Two-electron density-matrix bounds for H₂SiCH with its H1–C–Si–H2 dihedral at 70°, (7e, 7o)

The model geometry is planar Cs, with these bond lengths in Å: Si–C 1.77; C–H1 1.10; Si–H2 1.51; Si–H3 1.49. Angles: H2–Si–C 135°, H3–Si–C 117°, H1–C–Si 116°. Dihedral: H2–Si–C–H1 0°. From there the two halves turn rigidly about Si–C, until the dihedral H1–C–Si–H2 is 70°. H is the Coulomb Hamiltonian of 7 electrons in the 7 natural orbitals of a doublet CASSCF/cc-pVDZ solution, with 8 inner orbitals kept full. This finite model is defined by its integrals in double precision, and its lower bounds say nothing about the continuum.

Orbitals (main atomic weights):
1: σ(Si–C, C–H1); C 2s 49%, H1 1s 26%
2: σ(Si–C, C–H1); C 2p 55%, H1 1s 17%
3: π(Si–C); C 2p 50%, Si 3p 35%
4: C 2p
5: π*(Si–C); Si 3p 57%, C 2p 34%
6: σ*(Si–C); Si 3s 29%, C 2p 26%, Si 3p 23%
7: σ*(C–H1); H1 1s 53%, C 2p 28%

The determinant Φ with occupations |2221000⟩ and unpaired spins up lies at −328.3739 hartree. E is H's lowest doublet eigenvalue, in millihartree (mEh) from there, and −E will be called the correlation energy. How closely does each positivity condition bound E, and what does it forbid?

Energy bounds are rounded outwards (lower ones down, upper ones up). The gaps and percentages that follow come from the printed numbers, and are rounded down where marked ≥.

⟨H⟩ is linear in the one- and two-electron density matrices (the moments), so its minimum under conditions that every state obeys is a lower bound, here certified in interval arithmetic. The minimizing moments are called the optimum. With annihilators a, occupations n = a†a and their total N, ⟨B†B⟩ ≥ 0 for any linear combination B of monomials aa (D), a†a† (Q) or a†a (G). For aaa (T1) or a†aa (T2), the three-electron terms cancel in ⟨B†B + BB†⟩ ≥ 0. With S_z = S = 1/2, the sum rules are ⟨X(N↑ − 4)⟩ = ⟨X(N↓ − 3)⟩ = ⟨XS₊⟩ = 0 for X = 1 or a†a. They fix 6 ↑↑, 12 ↑↓ and 3 ↓↓ electron pairs, and 3, 12 and 6 hole pairs. The 1,743 distinct moments fill blocks of these sizes.
operators | size
D, Q, ΔS_z = 0 | 49
D, Q, ΔS_z = ±1 | 21
G, ΔS_z = 0 | 98
G, ΔS_z = ±1 | 49
T1, ΔS_z = ±1/2 | 147
T1, ΔS_z = ±3/2 | 35
T2, ΔS_z = ±1/2 | 490
T2, ΔS_z = ±3/2 | 147

H couples Φ by V = 131 mEh to a function with occupations |2201200⟩ that lies Δ = 437 above it, so those two alone reach about Δ/2 − √(V² + Δ²/4) = −36. Full CI (784 doublet functions) gives a state Ψ with the leading weights |2221000⟩ 0.889, |2201200⟩ 0.054, |2211100⟩ 0.020, |2111110⟩ 0.0088, |2021020⟩ 0.0029, |1121002⟩ 0.0025 and occupations 1.980, 1.969, 1.850, 0.999, 0.151, 0.029, 0.022. Ψ proves E ≤ −88.866 and is numerically exact, so a lower bound's gap to that is its own slack. Among cheaper upper bounds, CISD (169 functions) gives −83.4, CISDT (465 functions) gives −84.9 and CISDTQ (705 functions) gives −88.802, with excitations counted by orbital occupations.

In the ladder, Pauli caps each spin orbital at one electron. An eigenvalue is the least value of a condition's mean square over B with coefficients of norm 1, and the last column has those below −10⁻⁵ of the next two conditions, at each optimum.
conditions | E ≥ | gap | gap over −E | seconds | eigenvalues
D | −2819 | 2730.134 | 3072% | 2.8 | Q −2.4, G −8.5
D+Pauli | −1710 | 1621.134 | 1824% | 2.6 | Q −1.0, G −4.2
DQ | −344 | 255.134 | 287% | 1.8 | G −0.92, T1 −0.25
DG | −105.75 | 16.884 | 19% | 2.9 | Q −0.036, T1 −0.034
DQG | −101.39 | 12.524 | 14% | 3.1 | T1 −0.0097, T2 −0.013
DQG+T1 | −92.21 | 3.344 | 3.8% | 5.8 | T2 −0.0027
DQG+T2 | −89.224 | 0.358 | 0.40% | 28 | –
DQG+T1+T2 | −89.224 | 0.358 | 0.40% | 31 | –

D alone lets orbital 2 [σ(Si–C, C–H1)] hold 3.31 electrons, and Pauli closes 41% of the D gap.

The D+Pauli optimum violates Q, for example on orbitals 1, 2 [σ(Si–C, C–H1)]. Take B₁ = a†₂↑a†₂↓ and B₂ = a†₁↑a†₁↓.
rounded mean of | Ψ | D+Pauli
B₁†B₁ = (1−n₂↑)(1−n₂↓) = 1 − n₂↑ − n₂↓ + n₂↑n₂↓ | 0.007 | 0.669
B₂†B₂ = (1−n₁↑)(1−n₁↓) = 1 − n₁↑ − n₁↓ + n₁↑n₁↓ | 0.004 | 0.286
B₁†B₂ = a₂↓a₂↑a†₁↑a†₁↓ = a†₁↑a†₁↓a₂↓a₂↑ | 0.003 | −1.373
In the last column the cross term's size exceeds the Cauchy–Schwarz limit √(0.669×0.286) = 0.437. For B = B₁ + B₂, ⟨B†B⟩ = 0.669 + 0.286 − 2×1.373 = −1.791, against 0.017 in Ψ. In all, Q closes 84% of the D+Pauli gap. Imposing this 2×2 block alone gives E ≥ −1581, or 9.4% of the gain from Q. All of Q on these 2 orbitals gives E ≥ −1387, or 24% of that gain.

The DQ optimum violates G, for example on orbitals 2 [σ(Si–C, C–H1)], 3 [π(Si–C)], 5 [π*(Si–C)] and 6 [σ*(Si–C)]. Take B₁ = a†₅↓a₃↓, B₂ = a†₃↑a₅↑ and B₃ = a†₂↓a₆↓.
rounded mean of | Ψ | DQ
B₁†B₁ = n₃↓(1−n₅↓) = n₃↓ − n₃↓n₅↓ | 0.915 | 0.814
B₂†B₂ = (1−n₃↑)n₅↑ = n₅↑ − n₃↑n₅↑ | 0.065 | 0.108
B₃†B₃ = (1−n₂↓)n₆↓ = n₆↓ − n₂↓n₆↓ | 0.009 | 0.084
B₁†B₂ = a†₃↓a₅↓a†₃↑a₅↑ = a†₃↑a†₃↓a₅↓a₅↑ | −0.224 | −0.342
B₁†B₃ = a†₃↓a₅↓a†₂↓a₆↓ = −a†₂↓a†₃↓a₆↓a₅↓ | −0.028 | −0.257
B₂†B₃ = a†₅↑a₃↑a†₂↓a₆↓ = −a†₂↓a†₅↑a₆↓a₃↑ | 0.008 | −0.013
For B = B₁ + B₂ + B₃, the last column gives ⟨B†B⟩ = 0.814 + 0.108 + 0.084 − 2×0.342 − 2×0.257 − 2×0.013 = −0.218, against 0.501 in Ψ. In all, G closes 95% of the DQ gap. Imposing this 3×3 block alone gives E ≥ −335, or 3.7% of the gain from G. All of G on these 4 orbitals gives E ≥ −285.7, or 24% of that gain.

The DG optimum violates Q, for example on orbitals 1 [σ(Si–C, C–H1)], 3 [π(Si–C)] and 5 [π*(Si–C)]. Take B₁ = a†₅↑a†₅↓, B₂ = a†₃↑a†₃↓ and B₃ = a†₁↑a†₁↓.
rounded mean of | Ψ | DG
B₁†B₁ = (1−n₅↑)(1−n₅↓) = 1 − n₅↑ − n₅↓ + n₅↑n₅↓ | 0.906 | 0.893
B₂†B₂ = (1−n₃↑)(1−n₃↓) = 1 − n₃↑ − n₃↓ + n₃↑n₃↓ | 0.057 | 0.063
B₃†B₃ = (1−n₁↑)(1−n₁↓) = 1 − n₁↑ − n₁↓ + n₁↑n₁↓ | 0.004 | 0.009
B₁†B₂ = a₅↓a₅↑a†₃↑a†₃↓ = a†₃↑a†₃↓a₅↓a₅↑ | −0.224 | −0.234
B₁†B₃ = a₅↓a₅↑a†₁↑a†₁↓ = a†₁↑a†₁↓a₅↓a₅↑ | −0.011 | −0.053
B₂†B₃ = a₃↓a₃↑a†₁↑a†₁↓ = a†₁↑a†₁↓a₃↓a₃↑ | 0.003 | −0.006
For B = B₁ + 3B₂ + 3B₃, the last column gives ⟨B†B⟩ = 0.893 + 9×0.063 + 9×0.009 − 6×0.234 − 6×0.053 − 18×0.006 = −0.289, against 0.099 in Ψ. In all, Q closes 26% of the DG gap. Imposing this 3×3 block alone gives E ≥ −105.25, or 11% of the gain from Q. All of Q on these 3 orbitals gives E ≥ −104.94, or 19% of that gain.

The DQG optimum violates T1, for example on orbitals 2 [σ(Si–C, C–H1)], 6 [σ*(Si–C)] and 7 [σ*(C–H1)]. For B = a₇↓a₆↓a₂↓ (braces are anticommutators), {B†, B} = n₂↓n₆↓n₇↓ + (1−n₂↓)(1−n₆↓)(1−n₇↓) = 1 − n₂↓ − n₆↓ − n₇↓ + n₂↓n₆↓ + n₂↓n₇↓ + n₆↓n₇↓ has the mean 0.0025 in Ψ, but −0.0015 in that optimum. In all, T1 closes 73% of the DQG gap. Imposing this inequality alone gives E ≥ −101.37, or 0.2% of the gain from T1. All of T1 on these 3 orbitals gives E ≥ −101.32, or 0.8% of that gain.

The DQG optimum violates T2, for example on orbitals 1, 2 [σ(Si–C, C–H1)], 6 [σ*(Si–C)] and 7 [σ*(C–H1)]. Take B₁ = a†₁↑a₇↓a₂↓ and B₂ = a†₇↑a₇↓a₆↓.
rounded mean of | Ψ | DQG
{B₁†, B₁} = (1−n₁↑)n₂↓n₇↓ + n₁↑(1−n₂↓)(1−n₇↓) = n₁↑ − n₁↑n₂↓ − n₁↑n₇↓ + n₂↓n₇↓ | 0.0131 | 0.0118
{B₂†, B₂} = n₆↓(1−n₇↑)n₇↓ + (1−n₆↓)n₇↑(1−n₇↓) | 0.0040 | 0.0000
{B₁†, B₂} = [n₇↓ + (1−n₇↓)]a†₂↓a†₇↑a₆↓a₁↑ = a†₂↓a†₇↑a₆↓a₁↑ | 0.0026 | 0.0037
In the last column B₂ has a mean square of about zero, which by Cauchy–Schwarz leaves no room for such a cross term. For B = B₁ − 3B₂, ⟨B†B + BB†⟩ = 0.0118 + 9×0.0000 − 6×0.0037 = −0.0104, against 0.0335 in Ψ. In all, T2 closes 97% of the DQG gap. Imposing this 2×2 block alone gains next to nothing. All of T2 on these 4 orbitals gives E ≥ −100.12, or 10% of the gain from T2.

T2 closes 89% of the DQG+T1 gap. Its eigenvalue −0.0027 at that optimum belongs to B = 0.52 a†₅↑a₅↓a₃↑ + 0.35 n₅↓a₃↓ − 0.23 n₅↑a₃↓ − 0.18 a†₆↑a₅↓a₂↑ + 0.18 n₃↑a₃↓ + …

The optima's moments, here and above, are uncertified. In this selection, n with no arrow counts both spins, and S is an orbital's spin.
rounded mean of | Ψ | DQG+T1+T2 | DQG+T1 | DQG | DQ
n₁ | 1.980 | 1.980 | 1.979 | 1.973 | 1.838
n₂ | 1.969 | 1.968 | 1.964 | 1.963 | 1.793
n₃ | 1.850 | 1.849 | 1.843 | 1.830 | 1.713
n₄ | 0.999 | 0.999 | 1.003 | 1.003 | 1.012
n₅ | 0.151 | 0.152 | 0.156 | 0.167 | 0.281
n₆ | 0.029 | 0.030 | 0.032 | 0.035 | 0.200
n₇ | 0.022 | 0.023 | 0.024 | 0.028 | 0.162
a†₅↑a†₅↓a₃↓a₃↑ | −0.224 | −0.224 | −0.226 | −0.232 | −0.342
a†₆↑a†₆↓a₂↓a₂↑ | −0.058 | −0.059 | −0.062 | −0.069 | −0.185
a†₇↑a†₇↓a₁↓a₁↑ | −0.049 | −0.049 | −0.052 | −0.065 | −0.116
S₄·S₅ | −0.011 | −0.011 | −0.011 | −0.014 | 0.016
S₃·S₄ | −0.010 | −0.010 | −0.010 | −0.013 | 0.027

So −89.224 ≤ E ≤ −88.866. CISD provably holds at least 83.4/101.39 ≥ 82.2% of the correlation energy by DQG, and 83.4/89.224 ≥ 93.4% by DQG+T1+T2.